Bounds on the magnetization of the Kondo–Hubbard model on the two-leg ladder at n = 1

Spin-½ electrons move on an infinite one-dimensional lattice with sites A and B in each cell. Each site i also has a localized spin ½, labelled i′. Each cell's bonds, with the far end's cell offset in brackets, are of two types:
  α (legs): A–A(1), B–B(1), with t = 1
  β (rungs): A–B, with t = 0.5
Each site has three bonds.

  H = −Σ_bonds t T_ij + Σ_sites [(U/2) q_i² + J_K S_i·S_i′],

with T_ij = Σ_σ (c†_iσ c_jσ + h.c.), q_i = n_i − 1 and S_i the spin at i. Here U = 4 and J_K = −2. There is n = 1 electron per site. Let m be twice the total Sᶻ per site, and e(m) the lowest energy per site at that m. How large can m be in a ground state, with and without a field term −b m?

Bounds are rounded outwards (lower ones down, upper ones up), the lines' intercepts down and trial values Φ up; a tiny safety margin can shift even round values. Percentages come from the printed numbers, and the percentage of saturation is rounded up.

Lower bounds come from Anderson's argument. In a symmetry-averaged state equivalent terms have equal means, so one cell of H − 2bSᶻ has the same mean as any cluster operator h with the same total coefficient for each type of term. That mean is at least the lowest level of h over all particle numbers. All sites are equivalent. The coefficients are optimized on the sites A0 B0 A1, and then on A0 A1 B1 A2, there with T_ij and S_i·S_j allowed on further pairs, in 0.7 s a point. Sites are named by position, so B1 is site B of cell 1. Upper bounds are from matrix-product states of bond dimension up to 56. The gap between the two is given relative to the energy 0.456 that the lowest trial state gains over uncorrelated sites, filled at random so as to minimize just the on-site terms. These have energy −0.500.

At m = 1/2, with sites numbered from 1 as listed, the coefficients on three sites, at b = 0.09, round to
  h = −2 T_13 − 0.5 T_12 − 2.13 S_1·S_1′ − 0.03 S_2·S_2′ − 1.84 S_3·S_3′ + 3.47 q_1² − 0.03 q_2² + 0.56 q_3² − 0.17 Sᶻ_1 + 0.01 Sᶻ_2 − 0.2 Sᶻ_3 − 0.18 Sᶻ_1′ − 0.01 Sᶻ_2′ − 0.17 Sᶻ_3′.
With 0, 1, 2, … electrons the lowest levels are about 3.82, −1.31, −3.031, −3.031, −3.031, −1.31, 3.82. The proved minimum gives e ≥ [−3.0314 + 0.09]/2 ≥ −1.471. A separate certificate, not shown, has less rounded coefficients, and its own minimum over all particle numbers gives −1.470.

At m = 5/3, the coefficients on three sites, at b = 1.06, round to
  h = −2 T_13 − 0.5 T_12 − 1.4 S_1·S_1′ − 1.2 S_2·S_2′ − 1.4 S_3·S_3′ + 2.89 q_1² − 0.21 q_2² + 1.32 q_3² − 2.32 Sᶻ_1 − 1.92 Sᶻ_3 − 1.48 Sᶻ_1′ − 1.27 Sᶻ_2′ − 1.49 Sᶻ_3′.
The levels are about 1.88, −3.85, −5.237, −5.240, −5.237, −3.85, 1.88. The proved minimum gives e ≥ [−5.2401 + 1.06 × 10/3]/2 ≥ −0.854.

The table's other lower bounds, including all those on 4 sites, come from separate certificates that are not shown. Unless stated otherwise, what follows uses the better lower bound in each row. Full polarization is m = 2. Each certificate holds at every m, as a line of slope b below e(m).
m | lower bound, 3 sites | lower bound, 4 sites | upper bound | gap | the better bound's line
0 | −1.505 | −1.077 | −0.956 | 27% | −1.077
1/2 | −1.470 | −1.067 | −0.930 | 30% | −1.089 + 0.044m
1 | −1.419 | −1.039 | −0.883 | 34% | −1.114 + 0.075m
4/3 | −1.202 | −1.002 | −0.817 | 41% | −1.264 + 0.196m
3/2 | −1.030 | −0.948 | −0.764 | 40% | −1.743 + 0.53m
5/3 | −0.854 | −0.799 | −0.694 | 23% | −2.291 + 0.895m
The fully polarized state is a single product state, with e(2) = −0.5 exactly.

Without a field, no line may lie above a trial energy at the ground state's m. Here the state with m = 0 reaches −0.956, so m ≤ (−0.956 + 1.743)/0.53 ≤ 1.49. That is 75% of saturation at most. By convexity and spin reversal e(0) is the minimum, so full polarization costs at least −0.500 + 0.956 = 0.456 and at most −0.500 + 1.077 = 0.577 per site. To beat the state with m = 5/3, saturation needs b ≥ (−0.500 + 0.694)/(1/3) ≥ 0.582.

In a field, m minimizes e − bm. A line a + sm and a trial value Φ of e − bm then require a + (s − b)m ≤ Φ.
  At b = 0.2 the state with m = 4/3 reaches −1.083, so m ≥ (−1.083 + 1.077)/(0 − 0.2) ≥ 0.03 and m ≤ (−1.083 + 2.291)/(0.895 − 0.2) ≤ 1.74.
  At b = 0.4 the state with m = 3/2 reaches −1.364, so m ≥ (−1.364 + 1.089)/(0.044 − 0.4) ≥ 0.77 and m ≤ (−1.364 + 2.291)/(0.895 − 0.4) ≤ 1.88.
  At b = 0.5 the state with m = 5/3 reaches −1.527, so m ≥ (−1.527 + 1.114)/(0.075 − 0.5) ≥ 0.97 and m ≤ (−1.527 + 2.291)/(0.895 − 0.5) ≤ 1.94.
  At b = 0.7 the state with m = 2 reaches −1.900, so m ≥ (−1.900 + 1.264)/(0.196 − 0.7) ≥ 1.26.

Convexity also brackets the field that holds a given m between chords (lower limits under 0.01 are left out):
  m = 1/2: b ≤ (−0.817 + 1.067)/(5/6) ≤ 0.30
  m = 1: b ≤ (−0.694 + 1.039)/(2/3) ≤ 0.52
  m = 4/3: b ≤ (−0.500 + 1.002)/(2/3) ≤ 0.76
  m = 3/2: b ≤ (−0.500 + 0.948)/0.5 ≤ 0.90
  m = 5/3: b ≥ (−0.799 + 0.883)/(2/3) ≥ 0.12 and b ≤ (−0.500 + 0.799)/(1/3) ≤ 0.90